Squares of differential operators for a position-dependent mass

(a) On the line, with p = −i d/dx, let H = (1/2)px²p + p² + 3x² + 3x. Enclose E₀, the infimum of ⟨H⟩.
(b) As in (a), with H = px²p + p² + 3x² + 3x.

Bounds are rounded outwards (lower ones down, upper ones up). Gaps and percentages come from the rounded numbers as printed.

(a) H is real, so take ψ real. Products are reduced by parts: ∫fψψ′ = −½∫f′ψ².

The squares
  (1/2)‖xψ′‖² = ⟨(1/2)px²p⟩
  ‖ψ′ + (17/10)xψ + (17/20)ψ‖² = ⟨p² + (289/100)x² + (289/100)x − 391/400⟩
  (11/100)‖xψ + (1/2)ψ‖² = ⟨(11/100)x² + (11/100)x + 11/400⟩
add up to ⟨H − 19/20⟩, so E₀ ≥ 19/20 = 0.95.

Mixing xψ′ into the squares does better:
  (1/2)‖xψ′ − (4/5)xψ + (3/20)ψ‖² = ⟨(1/2)px²p + (8/25)x² + (17/25)x − 51/800⟩
  ‖ψ′ + (8/5)xψ + (7/10)ψ‖² = ⟨p² + (64/25)x² + (56/25)x − 111/100⟩
  (3/25)‖xψ + (1/3)ψ‖² = ⟨(3/25)x² + (2/25)x + 1/75⟩
These add up to ⟨H − 557/480⟩, so E₀ ≥ 557/480 > 1.16.

The state e^(−3(x + 1/2)²/4) has ⟨px²p⟩ = 15/16, ⟨p²⟩ = 3/4, ⟨x²⟩ = 7/12 and ⟨x⟩ = −1/2, so E₀ ≤ 15/32 + 3/4 + 7/4 − 3/2 = 47/32 < 1.47.

So 1.16 ≤ E₀ ≤ 1.47, a gap of 16% of the height above the least value of H's Weyl symbol (1.91). Numerically (uncertified) E₀ ≈ 1.414. On the same scale the lower bounds 0.95 and 1.16 miss it by 24% and 13%, and the upper by 2.9%.

(b) The squares
  ‖xψ′‖² = ⟨px²p⟩
  ‖ψ′ + (17/10)xψ + (17/20)ψ‖² = ⟨p² + (289/100)x² + (289/100)x − 391/400⟩
  (11/100)‖xψ + (1/2)ψ‖² = ⟨(11/100)x² + (11/100)x + 11/400⟩
add up to ⟨H − 19/20⟩, so E₀ ≥ 19/20 = 0.95.

Mixing xψ′ into the squares does better:
  ‖xψ′ − (3/5)xψ + (1/5)ψ‖² = ⟨px²p + (9/25)x² + (24/25)x − 4/25⟩
  ‖ψ′ + (8/5)xψ + (3/5)ψ‖² = ⟨p² + (64/25)x² + (48/25)x − 31/25⟩
  (2/25)‖xψ + (3/4)ψ‖² = ⟨(2/25)x² + (3/25)x + 9/200⟩
These add up to ⟨H − 271/200⟩, so E₀ ≥ 271/200 > 1.35.

The state e^(−3(x + 1/2)²/4) has ⟨px²p⟩ = 15/16, ⟨p²⟩ = 3/4, ⟨x²⟩ = 7/12 and ⟨x⟩ = −1/2, so E₀ ≤ 15/16 + 3/4 + 7/4 − 3/2 = 31/16 < 1.94.

So 1.35 ≤ E₀ ≤ 1.94, a gap of 29% of the height above the least value of H's Weyl symbol (2.04). Numerically (uncertified) E₀ ≈ 1.788. On the same scale the lower bounds 0.95 and 1.35 miss it by 41% and 21%, and the upper by 7.5%.